Testing the pair occupations of five fermion modes

Let pᵢ = ⟨nᵢ⟩ and pᵢⱼ = ⟨nᵢnⱼ⟩, in percent. Does any state, with any mixture of particle numbers, have these values?
  (a) p₁ = 75, p₂ = 45, p₃ = 70, p₄ = 80, p₅ = 50, p₁₂ = 45, p₁₃ = 45, p₁₄ = 55, p₁₅ = 50, p₂₃ = 20, p₂₄ = 35, p₂₅ = 35, p₃₄ = 50, p₃₅ = 20, p₄₅ = 40
  (b) p₁ = 44, p₂ = 56, p₃ = 36, p₄ = 30, p₅ = 46, p₁₂ = 34, p₁₃ = 14, p₁₄ = 30, p₁₅ = 10, p₂₃ = 26, p₂₄ = 20, p₂₅ = 22, p₃₄ = 14, p₃₅ = 32, p₄₅ = 10
  (c) p₁ = 82, p₂ = 74, p₃ = 28, p₄ = 44, p₅ = 74, p₁₂ = 56, p₁₃ = 22, p₁₄ = 32, p₁₅ = 56, p₂₃ = 28, p₂₄ = 28, p₂₅ = 74, p₃₄ = 0, p₃₅ = 28, p₄₅ = 28
  (d) p₁ = 38, p₂ = 36, p₃ = 36, p₄ = 30, p₅ = 42, p₁₂ = 8, p₁₃ = 8, p₁₄ = 8, p₁₅ = 8, p₂₃ = 2, p₂₄ = 2, p₂₅ = 14, p₃₄ = 10, p₃₅ = 14, p₄₅ = 4

(a) A two-body density matrix must obey the N-representability conditions D, G and Q. Their diagonal parts say that a pair's four outcomes have nonnegative probabilities, pᵢⱼ, pᵢ − pᵢⱼ, pⱼ − pᵢⱼ and 100 − pᵢ − pⱼ + pᵢⱼ:
modes | both | first only | second only | neither
1 2 | 45 | 30 | 0 | 25
1 3 | 45 | 30 | 25 | 0
1 4 | 55 | 20 | 25 | 0
1 5 | 50 | 25 | 0 | 25
2 3 | 20 | 25 | 50 | 5
2 4 | 35 | 10 | 45 | 10
2 5 | 35 | 10 | 15 | 40
3 4 | 50 | 20 | 30 | 0
3 5 | 20 | 50 | 30 | 0
4 5 | 40 | 40 | 10 | 10
For three modes, the unknown ⟨nᵢnⱼnₖ⟩ cancels between opposite outcomes. All three agree with probability 100 − pᵢ − pⱼ − pₖ + pᵢⱼ + pᵢₖ + pⱼₖ (the T1 condition), and i alone differs with pᵢ − pᵢⱼ − pᵢₖ + pⱼₖ (T2):
modes | agree | each alone differs
1 2 3 | 20 | 5, 25, 50
1 2 4 | 35 | 10, 20, 35
1 2 5 | 60 | 15, 15, 10
1 3 4 | 25 | 25, 30, 20
1 3 5 | 20 | 0, 55, 25
1 4 5 | 40 | 10, 35, 15
2 3 4 | 10 | 40, 35, 15
2 3 5 | 10 | 10, 65, 15
2 4 5 | 35 | 15, 40, 10
3 4 5 | 10 | 40, 10, 40

All pass, and a mixture of occupations has these values: 25% 00110, 5% 10011, 10% 10101, 15% 10110, 25% 11011, 10% 11100, 10% 11111.

(b) For pairs:
modes | both | first only | second only | neither
1 2 | 34 | 10 | 22 | 34
1 3 | 14 | 30 | 22 | 34
1 4 | 30 | 14 | 0 | 56
1 5 | 10 | 34 | 36 | 20
2 3 | 26 | 30 | 10 | 34
2 4 | 20 | 36 | 10 | 34
2 5 | 22 | 34 | 24 | 20
3 4 | 14 | 22 | 16 | 48
3 5 | 32 | 4 | 14 | 50
4 5 | 10 | 20 | 36 | 34
For triples:
modes | agree | each alone differs
1 2 3 | 38 | 22, 10, 30
1 2 4 | 54 | 0, 32, 14
1 2 5 | 20 | 22, 10, 48
1 3 4 | 48 | 14, 38, 0
1 3 5 | 30 | 52, 0, 18
1 4 5 | 30 | 14, 0, 56
2 3 4 | 38 | 24, 16, 22
2 3 5 | 42 | 40, 0, 18
2 4 5 | 20 | 24, 22, 34
3 4 5 | 44 | 0, 38, 18

All pass, and a mixture of occupations has these values: 20% 00000, 14% 00001, 22% 01101, 10% 10111, 14% 11000, 16% 11010, 4% 11110.

(c) For pairs:
modes | both | first only | second only | neither
1 2 | 56 | 26 | 18 | 0
1 3 | 22 | 60 | 6 | 12
1 4 | 32 | 50 | 12 | 6
1 5 | 56 | 26 | 18 | 0
2 3 | 28 | 46 | 0 | 26
2 4 | 28 | 46 | 16 | 10
2 5 | 74 | 0 | 0 | 26
3 4 | 0 | 28 | 44 | 28
3 5 | 28 | 0 | 46 | 26
4 5 | 28 | 16 | 46 | 10
For triples:
modes | agree | each alone differs
1 2 3 | 22 | 32, 12, 34
1 2 4 | 16 | 22, 22, 40
1 2 5 | 56 | 44, 0, 0
1 3 4 | 0 | 28, 38, 34
1 3 5 | 22 | 32, 34, 12
1 4 5 | 16 | 22, 40, 22
2 3 4 | 10 | 18, 28, 44
2 3 5 | 54 | 0, 46, 0
2 4 5 | 38 | 0, 62, 0
3 4 5 | 10 | 28, 44, 18

All pass, and a mixture of occupations has these values: 12% 01011, 6% 01101, 10% 10000, 16% 10010, 18% 11001, 16% 11011, 22% 11101.

(d) For pairs:
modes | both | first only | second only | neither
1 2 | 8 | 30 | 28 | 34
1 3 | 8 | 30 | 28 | 34
1 4 | 8 | 30 | 22 | 40
1 5 | 8 | 30 | 34 | 28
2 3 | 2 | 34 | 34 | 30
2 4 | 2 | 34 | 28 | 36
2 5 | 14 | 22 | 28 | 36
3 4 | 10 | 26 | 20 | 44
3 5 | 14 | 22 | 28 | 36
4 5 | 4 | 26 | 38 | 32
For triples:
modes | agree | each alone differs
1 2 3 | 8 | 24, 34, 34
1 2 4 | 14 | 24, 34, 28
1 2 5 | 14 | 36, 22, 28
1 3 4 | 22 | 32, 26, 20
1 3 5 | 14 | 36, 22, 28
1 4 5 | 10 | 26, 26, 38
2 3 4 | 12 | 42, 26, 20
2 3 5 | 16 | 34, 34, 16
2 4 5 | 12 | 24, 38, 26
3 4 5 | 20 | 16, 30, 34

All pass. But X = n₁ + n₂ + n₃ + n₄ + n₅ − 1 is a whole number, so X(X − 1)/2 ≥ 0. As n² = n, its mean in percent would be
  100 − p₁ − p₂ − p₃ − p₄ − p₅ + p₁₂ + p₁₃ + p₁₄ + p₁₅ + p₂₃ + p₂₄ + p₂₅ + p₃₄ + p₃₅ + p₄₅ = 100 − 38 − 36 − 36 − 30 − 42 + 8 + 8 + 8 + 8 + 2 + 2 + 14 + 10 + 14 + 4 = −4,
so no state has these values.